Two fermions and an impurity in a one-dimensional trap

Two identical fermions A of mass 1 and an atom B of mass 6 move on a continuous line, each in a harmonic trap with ħ = ω = 1. Pairs repel by gδ(x − x′), with g(AB) = 3. E is the second level of even parity of the internal motion, without the centre of mass's ½.

Bounds are rounded outwards (lower ones down, upper ones up). Gaps come from the printed numbers.

In mass-scaled coordinates this is a plane oscillator, where a pair of reduced mass μ makes a δ line of strength γ = g√μ: 3√(6/7) = 2.7775 for AB. Each ordering fills a wedge of angle φ, with cos²φ = (1/2) × (6/7)/1² = 3/7 (49.107°) for AAB and cos²φ = (6/7) × (6/7)/6² = 1/49 (81.787°) for ABA. Free levels are 3, 5, 5, 7, 7, 7, 9, 9, …, and hard cores on all three pairs give 1 + 360°/81.787° in ABA, so 5 ≤ E ≤ 5.402.

In the free states with (3, 1) and (1, 3) quanta along and across AA, √π V = 2 × 2.7775 × [[108/343, 108/343], [108/343, 138/343]] ≈ [[1.749, 1.749], [1.749, 2.235]], with eigenvalues 0.226 and 3.758, so first order estimates 5 + 0.226/√π = 5.128.

Weinstein weakens each line by letting it act on only n Hermite modes. With G their free resolvent, each negative eigenvalue of 1/γ + G(ε) is a level lifted above ε. One mode for each line lifts this level by less than 0.01.

Rayleigh–Ritz with polynomials in each wedge's polar coordinates gives upper bounds. Gaps are relative to the shift from 5, about 0.120.
n | trial functions | lower | upper | gap | time
1 | hard cores | 5.00 | 5.41 | 342% | 40 ms
2 | hard cores | 5.07 | 5.41 | 283% | 50 ms
4 | 36 | 5.120063 | 5.120142 | 0.066% | 50 ms
8 | 78 | 5.12008436 | 5.12008486 | 0.00042% | 60 ms
So 5.12008436 ≤ E ≤ 5.12008486.

The same methods enclose the other low levels of this symmetry.
level | free | bounds (lower at n = 8) | all cores hard
lowest | 3 | [4.130764, 4.130770] | 1 + 180°/49.107° ≈ 4.665 in AAB
third | 5 | [6.065896, 6.065926] | 3 + 180°/49.107° ≈ 6.665 in AAB
fourth | 7 | [7.106182, 7.106185] | 3 + 360°/81.787° ≈ 7.402 in ABA
fifth | 7 | [7.772042, 7.772045] | 1 + 360°/49.107° ≈ 8.331 in AAB
sixth | 7 | [8.01583, 8.01594] | 5 + 180°/49.107° ≈ 8.665 in AAB

Scaling all couplings:
g(AB) | lower at n = 16 | upper
0.3 | 5.0128006 | 5.0128007
1.5 | 5.0634171 | 5.0634172
6 | 5.2009630 | 5.2009632
30 | 5.3473185 | 5.3473187